A sum of squares for the cluster model in a field on a star with five arms

Each site has a spin ½ with Pauli matrices X, Y, Z, and a string is a product of these. Enclose the lowest eigenvalue E₀ of
  H = −2X₁Z₂Z₃Z₄Z₅Z₆ − 2Z₁X₂ − 2Z₁X₃ − 2Z₁X₄ − 2Z₁X₅ − 2Z₁X₆ − 3Y₁ − Y₂ − Y₃ − Y₄ − Y₅ − Y₆

Giving each term its own lowest eigenvalue, E₀ ≥ −20. The aim is to write the energy as a constant plus squares A†A, whose means cannot be negative. H is unchanged by the site permutations (2 3 4 5 6) and (2 3). Average the ground state over the group that these generate, and write ≃ between operators that then have equal means. Then H ≃ −2X₁Z₂Z₃Z₄Z₅Z₆ − 10Z₁X₂ − 3Y₁ − 5Y₂. In A†A, two strings with real coefficients leave a cross term only if they commute, and a relative factor i reverses that. Take
  A₁ = 7 − 8X₁Z₂Z₃Z₄Z₅Z₆ + iZ₁Z₃ + 2iZ₁Z₅ + iZ₁Z₆ − 5iX₁X₂Z₃Z₄Z₅Z₆
    A₁†A₁ = 144 − 112X₁Z₂Z₃Z₄Z₅Z₆ − 16Y₁Z₂Z₄Z₅Z₆ − 32Y₁Z₂Z₃Z₄Z₆ − 16Y₁Z₂Z₃Z₄Z₅ − 80Y₂ + 4Z₃Z₅ + 2Z₃Z₆ + 4Z₅Z₆ ≃ 144 − 112X₁Z₂Z₃Z₄Z₅Z₆ − 64Y₁Z₂Z₃Z₄Z₅ − 80Y₂ + 10Z₂Z₃
  A₂ = 6X₁ − Z₄ − Z₅ − 4Z₆ − 2iZ₁ + 3iY₁X₂ + 3iY₁X₃ + 2X₁Z₂Z₃Z₄Z₅
    A₂†A₂ = 80 − 12X₁Z₄ − 12X₁Z₅ − 48X₁Z₆ − 24Y₁ − 36Z₁X₂ − 36Z₁X₃ + 24Z₂Z₃Z₄Z₅ + 2Z₄Z₅ + 8Z₄Z₆ − 4X₁Z₂Z₃Z₅ + 8Z₅Z₆ − 4X₁Z₂Z₃Z₄ − 16X₁Z₂Z₃Z₄Z₅Z₆ − 8Y₁Z₂Z₃Z₄Z₅ + 18X₂X₃ ≃ 80 − 72X₁Z₂ − 24Y₁ − 72Z₁X₂ + 24Z₂Z₃Z₄Z₅ + 18Z₂Z₃ − 8X₁Z₂Z₃Z₄ − 16X₁Z₂Z₃Z₄Z₅Z₆ − 8Y₁Z₂Z₃Z₄Z₅ + 18X₂X₃
  A₃ = 3X₁ − Z₃ + 4Z₆ − 9iZ₁ + 10iX₆ − X₁Z₂Z₃Z₄Z₅
    A₃†A₃ = 208 − 6X₁Z₃ + 24X₁Z₆ − 54Y₁ − 6Z₂Z₃Z₄Z₅ − 8Z₃Z₆ + 2X₁Z₂Z₄Z₅ − 80Y₆ − 8X₁Z₂Z₃Z₄Z₅Z₆ − 180Z₁X₆ + 18Y₁Z₂Z₃Z₄Z₅ ≃ 208 + 18X₁Z₂ − 54Y₁ − 6Z₂Z₃Z₄Z₅ − 8Z₂Z₃ + 2X₁Z₂Z₃Z₄ − 80Y₂ − 8X₁Z₂Z₃Z₄Z₅Z₆ − 180Z₁X₂ + 18Y₁Z₂Z₃Z₄Z₅
Let W = A₁†A₁ + A₂†A₂ + 4A₃†A₃, and compare it with the energy term by term:
operator | coefficient in W | in 80H
X₁Z₂Z₃Z₄Z₅Z₆ | −112 − 16 + 4·(−8) = −160 | −160
Z₁X₂ | −72 + 4·(−180) = −792 | −800
Y₁ | −24 + 4·(−54) = −240 | −240
Y₂ | −80 + 4·(−80) = −400 | −400
Y₁Z₂Z₃Z₄Z₅ | −64 − 8 + 4·18 = 0 | 0
Z₂Z₃ | 10 + 18 + 4·(−8) = −4 | 0
X₁Z₂ | −72 + 4·18 = 0 | 0
Z₂Z₃Z₄Z₅ | 24 + 4·(−6) = 0 | 0
X₁Z₂Z₃Z₄ | −8 + 4·2 = 0 | 0
X₂X₃ | 18 | 0
1 | 144 + 80 + 4·208 = 1056 | 0
So 80H ≃ W − 1056 − 8Z₁X₂ + 4Z₂Z₃ − 18X₂X₃. As ⟨W⟩ ≥ 0 and no string's mean exceeds 1 in size, E₀ ≥ (−1056 − 8 − 4 − 18)/80 = −13.575.

For an upper bound, start from the state with Z₁X₂ = Z₁X₃ = Z₁X₄ = Z₁X₅ = Z₁X₆ = X₁Z₂Z₃Z₄Z₅Z₆ = 1. With c = cos θ and s = sin θ, U = exp(iθG/2) has U†PU = cP + i·sPG if P anticommutes with G. Apply U for
  G = X₁X₂, c₁ = 24/25, s₁ = 7/25
Only products of the fixed strings have nonzero means in the starting state, so ⟨X₁Z₂Z₃Z₄Z₅Z₆⟩ = ⟨Z₁X₂⟩ = ⟨Z₁X₃⟩ = ⟨Z₁X₄⟩ = ⟨Z₁X₅⟩ = ⟨Z₁X₆⟩ = c₁ = 24/25, ⟨Y₁⟩ = s₁ = 7/25, ⟨Y₂⟩ = ⟨Y₃⟩ = ⟨Y₄⟩ = ⟨Y₅⟩ = ⟨Y₆⟩ = 0. This gives ⟨H⟩ = −2·(24/25) − 2·(24/25) − 2·(24/25) − 2·(24/25) − 2·(24/25) − 2·(24/25) − 3·(7/25) = −12.36.

Hence −13.575 ≤ E₀ ≤ −12.36, a gap of 9.8% of the trial energy's depth below the spectrum's mean (at 0). Numerically (uncertified) E₀ ≈ −13.0894, so the upper bound has 60% of the slack. Of the unrounded lower bound's slack in the ground state, in shares rounded to add up, the squares in turn hold 41%, 20%, 23%, and the leftover terms 16%.